The scattering parameter of the Woods–Saxon potential of radius 2 in four dimensions, ℓ = 0, bounded by its Born series

In the continuum in four dimensions, H = −∇² + g v(r) (ħ = 1, mass ½), with v(r) = 1/(1 + e^(r − 2)). At zero energy and ℓ = 0 the radial function R approaches 1 − a/r². How tightly do N Born terms confine a at g = −0.9 and g = 6, and what changes with ℓ = 1?

Bounds are rounded outwards (lower ones down, upper ones up), as is the limit on the eigenvalues x, but coefficients in formulas go to the nearest. Percentages, except shares of μ, come from the printed numbers.

In the Born series a = m₀g − m₁g² + m₂g³ − …, each order inserts v and the zero-energy Green function 1/(2 max(r, s)²) once more. Piecewise Taylor polynomials enclose these nested integrals in 0.5 s:

m₀ = ∫ r³ v dr/2 ≈ 17.14914
m₁ ≈ 13.81423, m₂ ≈ 13.46732, m₃ ≈ 13.59050, m₄ ≈ 13.82506, m₅ ≈ 14.09219, m₆ ≈ 14.37212

These are moments of a positive measure μ on the eigenvalues x of the Birman–Schwinger kernel K = √v (−∇²)⁻¹ √v, and a = ∫ g dμ/(1 + gx). Here Tr K ≈ 1.7570 and Tr K² ≈ 1.1425, which exceeds each x², so 0 < x < 1/0.93. For g > −0.93, Jensen's inequality for dμ shows that 17.1491g/(1 + 0.805535g) is below a for repulsion and above it for attraction. For x dμ it gives a ≤ 17.1491g − 13.8142g²/(1 + 0.974887g). For (1 − 0.93x)dμ, whose mean is (m₁ − 0.93m₂)/(m₀ − 0.93m₁) ≈ 0.299781, it gives a ≥ 5.96489g/(1 + 0.299781g) + 11.1842g/(1 + 100g/93). With m₀m₂ − m₁² ≈ 40.120, m₀m₃ − m₁m₂ ≈ 47.025 and m₁m₃ − m₂² ≈ 6.3737, the two-point Gauss rule sharpens the first formula to (17.1491g + 6.28636g²)/(1 + 1.17210g + 0.158866g²). Decimals are shown rounded, while these formulas, the Born sums and the bounds use unrounded ones. The tables use such rules for N moments, fixing nodes at the ends of the range as needed (Radau, Lobatto), and gaps are relative to a as found by direct integration.

At g = −0.9 the sector has no bound state, since 0.9 < 0.93:
N | Born sum | lower | upper | gap
1 | −15.43 | −479 | −15 | 320%
2 | −26.62 | −363 | −56 | 212%
3 | −36.44 | −320 | −106 | 148%
4 | −45.36 | −289 | −140.1 | 103%
5 | −53.52 | −212 | −144.45 | 47%
6 | −61.01 | −156 | −144.873 | 7.7%
7 | −67.89 | −145.43 | −144.89276 | 0.37%
Direct integration (uncertified) gives −144.89370, so the four-term sum misses by 69% and the Gauss rule by 3.3%.

At g = 6 the series diverges, its radius being below m₀/m₁ ≈ 1.241:
N | Born sum | lower | upper | gap
1 | 102.9 | 13.8 | 102.9 | 359%
2 | −394.4 | 17.6 | 36.2 | 75%
3 | 2515 | 21.7 | 30.3 | 35%
4 | −15100 | 23.93 | 27.9 | 16%
5 | 92400 | 24.15 | 25.12 | 3.9%
6 | −565100 | 24.761 | 25.05 | 1.2%
7 | 3458000 | 24.770 | 24.8158 | 0.18%
Direct integration (uncertified) gives 24.8061, so the upper bound has 78% of the slack at N = 4.

With ℓ = 1, R approaches r − a/r³:
m₀ = ∫ r⁵ v dr/4 ≈ 204.2908
m₁ ≈ 33.59073, m₂ ≈ 9.770274, m₃ ≈ 3.265716
Now Tr K ≈ 0.87848 and Tr K² ≈ 0.16585, so 0 < x < 1/2.4. For g > −2.4, 153.979g/(1 + 0.0820071g) + 50.3121g/(1 + 5g/12) ≤ a ≤ 204.291g − 33.5907g²/(1 + 0.290862g). At g = −0.9 that is −222.08 ≤ a ≤ −220.71, around the integrated −221.329, a gap of 0.62% instead of 148%. The Gauss rule (204.291g + 46.2205g²)/(1 + 0.390675g + 0.0164118g²) gives a ≤ −221.287. Numerically, the largest x is 1/2.779 instead of 1/0.9803, and its share of μ 33% instead of 74%.